Deep tunnelling of CD₃ in fluoro(methyl)germane

The CD₃ group of fluoro(methyl)germane (SMILES [CH3][GeH2][F]) turns about its C–Ge bond. In cm⁻¹, on 2π-periodic functions,

H = −3.01 d²/dφ² + V, V = 333(1 − cos 3φ)/2 + (1 − cos 6φ)/2.

V was fitted to MP2/def2-TZVPP energies along a relaxed scan, and F = 3.01 comes from the reduced moment of inertia; the rounded numbers define H.

The ground state, of energy E₀, has period 2π/3. The lowest level whose state gains a phase exp(2πi/3) over that angle lies higher by δ. Bound δ without subtracting two energies. All claims are about this model, not about experiment.

Bounds on E₀, δ and the integrals M and R are rounded outwards (lower ones down, upper ones up), but the tabulated q± and ψ± to the nearest. Ratios, percentages and bounds on δ come from the printed numbers.

Put θ = 3φ, let ψ be the ground state, and write M = ∫ψ² dθ and R = ∫ψ⁻² dθ over one period. Write the other state as fψ, with f(θ + 2π) = exp(2πi/3)f(θ). Then δ = min 27.09∫ψ²|f′|²/∫ψ²|f|². Over any period f changes by √3|f|, so by Cauchy–Schwarz 3|f|² ≤ R∫ψ²|f′|², and δ ≥ 81.27/(MR). Since 4·1 < 333, V rises all the way from θ = 0 to π, and ψ falls. Now try f = 1 + (exp(2πi/3) − 1)t, with t(θ) = R⁻¹∫₀^θ ψ⁻². It has |f|² = 1 − 3t(1 − t), and ψ²t ≤ θ/R up to π, so ∫ψ²|f|² ≥ M − 3π²/R and δ ≤ 81.27/(MR − 3π²).

A rough E₀ is enough. With c = cos θ, exp(1.63c) has local energy 95.52458 − 122.3433c + 70.97542c² ≥ 42.8, which is Barta's lower bound. The state cos^6(θ/2) has ⟨c⟩ = 6/7 and energy 27.09·6²/44 + 333/14 + 13/(7·8) ≈ 22.16 + 23.79 + 0.23. So 42.8 ≤ E₀ ≤ 46.2.

Start at the barrier top with ψ = 1, ψ′ = 0, and follow ψ″ = qψ, q = (V − E₀)/27.09, into the well. By Sturm's comparison a larger q makes ψ larger. On 8 steps of 22.5°, use q₊ = (max V − 42.8)/27.09 or q₋ = (min V − 46.2)/27.09, with values of ψ± at each step's end:

θ | V | q₋ | q₊ | ψ₋ | ψ₊
180° to 157.5° | 333.0 to 320.5 | 10.12 | 10.71 | 1.89 | 1.95
157.5° to 135° | 320.5 to 284.7 | 8.805 | 10.25 | 5.81 | 6.46
135° to 112.5° | 284.7 to 231.1 | 6.824 | 8.931 | 17.1 | 21.4
112.5° to 90° | 231.1 to 167.5 | 4.478 | 6.950 | 43.2 | 64.1
90° to 67.5° | 167.5 to 103.6 | 2.120 | 4.603 | 90.1 | 164
67.5° to 45° | 103.6 to 49.3 | 0.1132 | 2.246 | 150 | 345
45° to 22.5° | 49.3 to 12.8 | −1.232 | 0.2387 | 195 | 583
22.5° to 0° | 12.8 to 0.0 | −1.705 | −1.107 | held | 773

The first entries are cosh(3.182π/8) and cosh(3.273π/8). ψ₋ is held constant from the step on which it would turn down, since the true ψ keeps rising. Integrating exactly, M ≤ 2∫ψ₊² ≤ 608000 and R ≤ 2∫ψ₋⁻² ≤ 0.634, which already proves δ ≥ 0.000210 cm⁻¹. The table refines the steps, and its starred rows use 45.956 ≤ E₀ ≤ 45.958, from 9 plane waves and a Schur complement.

steps | M | R | δ | upper/lower | time
8 | [69600, 608000] | [0.612, 0.634] | [0.000210, 0.00191] | 9.1 | 2 ms
20 | [135000, 350000] | [0.6137, 0.6224] | [0.000373, 0.000982] | 2.6 | 2 ms
100 | [188000, 257000] | [0.6149, 0.6196] | [0.000510, 0.000704] | 1.38 | 7 ms
500 | [201000, 241000] | [0.6152, 0.6192] | [0.000544, 0.000658] | 1.21 | 40 ms
2500 | [203000, 238000] | [0.6153, 0.6192] | [0.000551, 0.000651] | 1.18 | 200 ms
2500* | [205800, 207200] | [0.618793, 0.618832] | [0.0006338, 0.0006384] | 1.0073 | 200 ms
20000* | [206410, 206600] | [0.6188092, 0.6188161] | [0.00063567, 0.00063642] | 1.0012 | 1.4 s

At 2500 steps the rough E₀ accounts for 96% of ln(upper/lower). In the end E₀ is known to 0.002 cm⁻¹ and δ to 7.5×10⁻⁷, or 0.12% of itself; subtraction would need both levels to 9 digits (uncertified, it gives 0.00063598). Half a tunnelling period of the CD₃ group in fluoro(methyl)germane is about 2.6×10⁻⁸ s. Mathieu's deep-well formula 162.54·√(2/π)·s^(3/4)·exp(−4√s), with s = 333/27.09 ≈ 12.2924 and the term 1(1 − cos 6φ)/2 ignored, gives 0.000691, or 1.09 times the lower bound.

Gaps and ratios use the printed bounds unless stated. Intermediate decimals and uncertified values are each rounded from full precision. The final bounds are the row with 20000 steps, and the worked staircase is the first row.